The spin of four strongly repelling electrons on a seven-site cluster with 12 bonds

The seven sites have one orbital each, and the 12 bonds are 1–2–…–7, 1–4, 1–7, 2–5, 2–7, 3–5 and 4–7. The Hamiltonian is H = −t Σ hᵢⱼ + U Σ nᵢ↑nᵢ↓, where hᵢⱼ = Σσ (c†ᵢσ cⱼσ + h.c.) hops along a bond. Here t = −1, so energies are in units of |t|.

This finite Hubbard model holds four electrons, and E(S) is its lowest energy with total spin S. Which spin does the ground state have at large U, and from which U on can that be proved?

Each U that suffices for the proof is rounded up, as are bounds marked ≤. Ratios come from the printed numbers.

The one-electron levels are −2.59342, −1.52735, −1, 0, 0.56857, 1 and 3.55220. The fully polarized state fills the lowest four, for an energy of −5.1208 at any U. Let T be the hopping, P project on states with no doubly occupied site, and Q = 1 − P. At U = ∞ only PTP is left.

S | multiplets in P | in Q | lowest of T | lowest of PTP
0 | 70 | 126 | −8.2415 | −5.7725
1 | 105 | 105 | −7.7142 | −5.6050
2 | 35 | 0 | −5.1208 | −5.1208

The singlet wins at U = ∞, and since that state feels no repulsion, its energy E* ≈ −5.7725 is an upper bound at every U. For another spin, let γ be the height of PTP above E*, and κ the depth of T below E*, so that Q(H − E*)Q ≥ U − κ. With B = QTP, the Schur complement shows that this spin lies above E* once U > κ + ‖B(PTP − E*)⁻¹B†‖, and more crudely once U > κ + ‖B‖²/γ. For S = 1 the crude value is about 1.9417 + 17.63/0.1675. Keeping all of QHQ gives the exact U at which the spin passes E*. Each value is rounded up and verified (0.04 s in all), and covers every larger U. S = 2 has no states in Q, and stays above E*.

S | κ | γ | ‖B‖² | U that suffices: crude | with the resolvent | with all of QHQ
1 | 1.9417 | 0.1675 | 17.63 | 108 | 46.2 | 41.6

So the ground state is a singlet for every U ≥ 41.6. The crude test asks for 2.6 times that, and the resolvent for 1.11 times. The singlet's own energy is lower at finite U, and an upper bound found at one U holds for all smaller U. Using it in place of E* extends the proof a step at a time.

from U | E(0) ≤ | first other spin to reach it | proved down to U
41.6 | −5.9579 | 1 | 18.7
18.7 | −6.1584 | 1 | 11.1
11.1 | −6.3714 | 1 | 7.22
7.22 | −6.6014 | 1 | 4.84
4.84 | −6.8501 | 1 | 3.17
3.17 | −7.1276 | 1 | 1.87
1.87 | −7.4528 | 1 | 0.73
0.73 | −7.8726 | none | 0

Together these prove S = 0 for all U ≥ 0. Uncertified values of E(S) − E*, for the spins that depend on U, are:

U | S = 0 | S = 1
1 | −1.986 | −1.594
2 | −1.642 | −1.321
5 | −1.057 | −0.809
10 | −0.650 | −0.431
20 | −0.364 | −0.164
50 | −0.156 | 0.027
100 | −0.080 | 0.096

Other electron numbers N < 7 go the same way.

N | E* | other S | κ | γ | ‖B‖² | U with the resolvent | with all of QHQ
2 | −4.2849 (S = 0) | 1 | −0.1641 | 0.1641 | 0.00 | 0 | 0
3 | −5.2187 (S = 1/2) | 3/2 | −0.0979 | 0.0979 | 0.00 | 0 | 0
5 | −5.0203 (S = 1/2) | 3/2 | 2.6939 | 0.0958 | 17.19 | 64.2 | 59.7
5 | the same | 5/2 | −0.4681 | 0.4681 | 0.00 | 0 | 0
6 | −3.5522 (S = 3) | 0 | 6.6893 | 0.5076 | 25.52 | 29.9 | 22.3
6 | the same | 1 | 5.6893 | 0.3012 | 23.08 | 38 | 31.6
6 | the same | 2 | 3.5934 | 0.0933 | 15.45 | 49.8 | 45.3